Ground-space overlaps and the gap of an anisotropic spin-½ ladder with an exact ground state

On an infinite chain with the rung singlet |s⟩ and the rung triplets |+⟩, |0⟩, |−⟩, Ω has amplitudes ⋯A(s₁)A(s₂)⋯, where
A(s) = [[2,0], [0,2]]
A(+) = [[0,18], [0,0]]
A(0) = [[2,0], [0,−2]]
A(−) = [[0,0], [−1,0]]
In H = Σhᵢ, each h projects 2 adjacent sites on the kernel of their density matrix in Ω. Bound the bulk gap Δ.

All bounds are rounded outwards (lower ones down, upper ones up). Percentages come from the printed bounds.

The entries of A(s₁)A(s₂) give the 2-site states that occur in Ω:
(1,1): 4|ss⟩ + 4|s0⟩ − 18|+−⟩ + 4|0s⟩ + 4|00⟩
(1,2): 36|s+⟩ + 36|+s⟩ − 36|+0⟩ + 36|0+⟩
(2,1): −2|s−⟩ + 2|0−⟩ − 2|−s⟩ − 2|−0⟩
(2,2): 4|ss⟩ − 4|s0⟩ − 4|0s⟩ + 4|00⟩ − 18|−+⟩
They span 4 of 16 dimensions. Products of length 1 span all 2×2 matrices and 2 sites have exactly 4 zero-energy states. So on any longer stretch those differ only by their end indices, and Ω is the infinite chain's only one.

Lower bounds. Let εₘ be the least nonzero level of m consecutive terms with open ends. Terms more than 1 apart commute, so their products are ≥ 0, and ‖h‖ ≤ 1. Squaring the block and adding its translates, as Knabe did, then gives Δ ≥ (mεₘ − 1)/(m − 1). A semidefinite program also finds a γ for which H² − γH splits into positive m-term pieces and positive distant products, so Δ ≥ γ.
m | largest matrix | εₘ ≥ | Knabe | unknowns in the program | γ | seconds
2 | 20 | 129/194 | 32/97 | 24 | 32/97 | 0.04
3 | 70 | 0.5261 | 0.289 | – | not run | 0.01
4 | 252 | 0.4578 | 0.277 | – | not run | 0.09
5 | 924 | 0.4196 | 0.2745 | – | not run | 2

The transfer map E(X) = ΣA(s)XA(s)ᵀ is [[8,324], [1,8]] on X₁₁,X₂₂ and 0 on X₁₂ (likewise transposed). From (x + 10)x²(x − 26) = 0 its top eigenvalue is λ = 26, with left eigenvector L = diag(1, 18) and right R = diag(18, 1). The next in modulus is −10, so the correlation length is 1.05.

Inner products of n-site ground states are entries of Eⁿ, here block by block:
E²: [[388,5184], [16,388]]; 0
They fix δ = ‖G_XY G_YZ − G_XYZ‖, where G projects on the zero-energy states of adjacent stretches X, Y, Z. Following Fannes, Nachtergaele and Werner, cover the chain by blocks XY of m terms, s = |X| = |Z| sites apart. Each is at least εₘ(1 − G), and those projectors add up to an operator with gap at least 1 − 2δ. Averaging over the s placements gives Δ ≥ (s/m)εₘ(1 − 2δ):
2+1+2 sites: δ ≤ 0.378, Δ ≥ (2/2)·129/194·0.244 ≥ 0.162
2+2+2 sites: δ ≤ 0.145, Δ ≥ (2/3)·0.5261·0.71 ≥ 0.249
3+2+3 sites: δ ≤ 0.148, Δ ≥ (3/4)·0.4578·0.704 ≥ 0.241
3+3+3 sites: δ ≤ 0.0568, Δ ≥ (3/5)·0.4196·0.8864 ≥ 0.223
Nachtergaele's martingale method instead sorts an excitation by the leftmost site Z at which it leaves the ground space. If YZ has n sites and m terms, X is infinite and δ√n < 1, then Δ ≥ εₘ(1 − δ√n)²/m:
∞+2+1 sites: δ ≤ 0.137, δ√3 ≤ 0.238, Δ ≥ 129/194·0.762²/2 ≥ 0.193
∞+3+1 sites: δ ≤ 0.0526, δ√4 ≤ 0.106, Δ ≥ 0.5261·0.894²/3 ≥ 0.140
∞+4+1 sites: δ ≤ 0.0203, δ√5 ≤ 0.046, Δ ≥ 0.4578·0.954²/4 ≥ 0.104
∞+5+1 sites: δ ≤ 0.00777, δ√6 ≤ 0.02, Δ ≥ 0.4196·0.98²/5 ≥ 0.0805

One site has density matrix [[4,0,0,0], [0,9,0,0], [0,0,4,0], [0,0,0,9]]/26. A single mode Σₓe^(ikx)(Oₓ − ⟨O⟩)Ω is orthogonal to Ω, so Δ is at most its energy f/S, where f and S are the Fourier sums over all x of ⟨O₀†HOₓ⟩ and of the connected Cₓ = ⟨O₀†Oₓ⟩. Leaving out each O that repeats a bound:
O | ⟨O⟩ | C₀, C₁, C₂ | f | k | S | Δ ≤
Sᶻ | 0 | 9/13, −81/169, 405/2197 | 36/97 − (36/97) cos k | π | 9/4 | 32/97
|s⟩⟨s| | 2/13 | 22/169, 0, 0 | 311/1261 − 0.0137 cos k | 0 | 22/169 | 1.79
|s⟩⟨+| | 0 | 9/26, 9/169, 0 | 0.555 + (18/169) cos k | 0 | 153/338 | 1.47
|s⟩⟨0| | 0 | 2/13, 4/169, −20/2197 | 311/1261 + (9/97) cos k | 2π/3 | 82/559 | 1.37
|+⟩⟨s| | 0 | 2/13, 9/169, 0 | 246/1261 + (18/169) cos k | 0 | 44/169 | 1.16
|+⟩⟨+| | 9/26 | 153/676, −81/676, 405/8788 | 18/97 − (18/169) cos k | π | 0.616 | 0.475
|+⟩⟨−| | 0 | 9/26, 0, 0 | 9/13 | 0 | 9/26 | 2
Optimizing a plane wave of one tensor that replaces the A's on 1, 2, 3, 4 sites (12, 48, 192, 768 parameters, 4 s) gives Δ ≤ 32/97, 32/97, 32/97, 32/97 at k = π.

So Δ = 32/97 exactly. Overlapping blocks reach 75% of the upper bound, and the martingale method 59%.